The order of the levels of a Woods–Saxon model of the neutrons in ¹⁴⁶Gd

In the continuum in three dimensions, H = −21∇² + V(r), in MeV and fm, with V(r) = −47/(1 + e^(1.5(r − 6.7))). The spin–orbit term −0.7(ℓ·s)V′/r is added. The parameters are round model values. A level's label starts with its number of radial nodes plus one. In what order do the bound levels come, as 82 spin-½ particles fill them, and how short a proof does each step have?

Bounds are rounded outwards (lower ones down, upper ones up), and each staircase's heights away from the curve that it bounds, sometimes with an extra margin. Gaps between levels come from the printed numbers.

At a fixed energy ε, the reduced radial function obeys w″ = Qw, with Q = ℓ(ℓ + 1)/r² + (U − ε)/21 and U the whole potential. By Sturm's theorem its zeros count the sector's levels below ε, and raising Q can only remove zeros. So a staircase above Q can prove that one level is below ε, and a staircase below Q that the next is above. The table lists consecutive levels from a validated integration, leaving out the deepest, with the running number of states. It then gives the gap to the next level, between the middles of their intervals and relative to the lower one's binding energy, a separating ε, and the fewest steps found for the two staircases, with at most 60 each and round radii.

level | E between | states | gap | ε | steps
2p1/2 | −20.38 and −20.37 | 40 | 9.8% | −19.4 | 46 + 21
1g9/2 | −18.39 and −18.38 | 50 | 22% | −16 | 12 + 12
1g7/2 | −14.333 and −14.332 | 58 | 2.8% | – | none found
2d5/2 | −13.926 and −13.925 | 64 | 14% | −12.9 | 48 + 19
3s1/2 | −11.9674 and −11.9673 | 66 | 0.57% | – | none found
2d3/2 | −11.8994 and −11.8993 | 70 | 5.8% | – | none found
1h11/2 | −11.210 and −11.209 | 82 | 43% | −9 | 13 + 17
2f7/2 | −6.433 and −6.432 | 90 | 15% | – | none found
1h9/2 | −5.440 and −5.439 | 100 | 18% | – | none found
3p3/2 | −4.451 and −4.450 | 104 | – | – | –
In this model the 82 particles close the 1h11/2 shell, at least 4.77 below 2f7/2.

Two of these pairs of staircases are written out below. On a step of height ±k², let a be k times its length. Then y = w′/w becomes k(y + k tanh a)/(k + y tanh a) for +k², and k(y − k tan a)/(k + y tan a) for −k². w starts at zero, and the last step adds a zero if it's entered with y < −k. A wall is an infinitely high step, which starts w at zero or ends the count. Each row gives the radius where a step ends, its height (proved in interval arithmetic), a, the new y and the zeros so far. The proof itself uses unrounded a and y.

For 1g9/2 < −16, ℓ = 4 and ℓ·s = 2, and a staircase above Q must give at least one zero:
r | height | a | y | zeros
2.25 | wall | – | ∞ | 0
3.1 | 2.475 | 1.337 | 1.806 | 0
3.6 | 0.609 | 0.3902 | 1.127 | 0
4.1 | 0.076 | 0.1378 | 0.7467 | 0
4.5 | −0.264 | 0.2055 | 0.4909 | 0
4.9 | −0.444 | 0.2665 | 0.2572 | 0
5.8 | −0.553 | 0.6693 | −0.2600 | 0
6.2 | −0.403 | 0.2539 | −0.4752 | 0
6.5 | −0.227 | 0.1429 | −0.6349 | 0
6.9 | 0.064 | 0.1012 | −0.8159 | 0
7.4 | 0.426 | 0.3263 | −1.007 | 0
∞ | 0.945 | – | k ≈ 0.9721 | 1

For 1g7/2 > −16, ℓ = 4 and ℓ·s = −5/2, and a staircase below Q must give no zeros:
r | height | a | y | zeros
2.6 | 1.491 | 3.175 | 1.225 | 0
3.1 | 0.623 | 0.3947 | 0.9614 | 0
3.5 | 0.188 | 0.1734 | 0.7502 | 0
3.8 | −0.044 | 0.06293 | 0.6014 | 0
4.1 | −0.215 | 0.1391 | 0.4541 | 0
4.4 | −0.335 | 0.1736 | 0.3099 | 0
5.7 | −0.436 | 0.8584 | −0.2945 | 0
6 | −0.299 | 0.1640 | −0.4227 | 0
6.3 | −0.153 | 0.1173 | −0.5373 | 0
6.7 | 0.034 | 0.07376 | −0.6668 | 0
7.2 | 0.307 | 0.2770 | −0.7662 | 0
∞ | 0.607 | – | k ≈ 0.7791 | 0

For 1h11/2 < −9, ℓ = 5 and ℓ·s = 5/2, and a staircase above Q must give at least one zero:
r | height | a | y | zeros
2.5 | wall | – | ∞ | 0
3.3 | 2.991 | 1.384 | 1.961 | 0
3.8 | 0.949 | 0.4871 | 1.257 | 0
4.2 | 0.278 | 0.2109 | 0.9140 | 0
4.5 | −0.088 | 0.08899 | 0.6962 | 0
4.8 | −0.293 | 0.1624 | 0.5018 | 0
5.2 | −0.448 | 0.2677 | 0.2639 | 0
6 | −0.584 | 0.6114 | −0.2188 | 0
6.3 | −0.473 | 0.2063 | −0.3886 | 0
6.6 | −0.306 | 0.1660 | −0.5455 | 0
7 | −0.03 | 0.06928 | −0.7134 | 0
7.5 | 0.305 | 0.2761 | −0.8660 | 0
∞ | 0.72 | – | k ≈ 0.8485 | 1

For 2f7/2 > −9, ℓ = 3 and ℓ·s = 3/2, and a staircase below Q must give at most one zero:
r | height | a | y | zeros
1.7 | 2.34 | 2.600 | 1.547 | 0
2.15 | 0.78 | 0.3974 | 1.132 | 0
2.5 | 0.11 | 0.1161 | 0.8391 | 0
2.8 | −0.28 | 0.1587 | 0.6017 | 0
3.1 | −0.56 | 0.2245 | 0.3640 | 0
3.4 | −0.77 | 0.2632 | 0.1147 | 0
3.7 | −0.92 | 0.2877 | −0.1634 | 0
4.1 | −1.07 | 0.4138 | −0.6637 | 0
6 | −1.22 | 2.099 | 0.6061 | 1
6.4 | −1.01 | 0.4020 | 0.1424 | 1
6.7 | −0.78 | 0.2650 | −0.09320 | 1
6.9 | −0.56 | 0.1497 | −0.2100 | 1
7.2 | −0.4 | 0.1897 | −0.3540 | 1
7.5 | −0.17 | 0.1237 | −0.4537 | 1
7.9 | 0.04 | 0.08000 | −0.5346 | 1
8.5 | 0.24 | 0.2939 | −0.5733 | 1
∞ | 0.42 | – | k ≈ 0.6481 | 1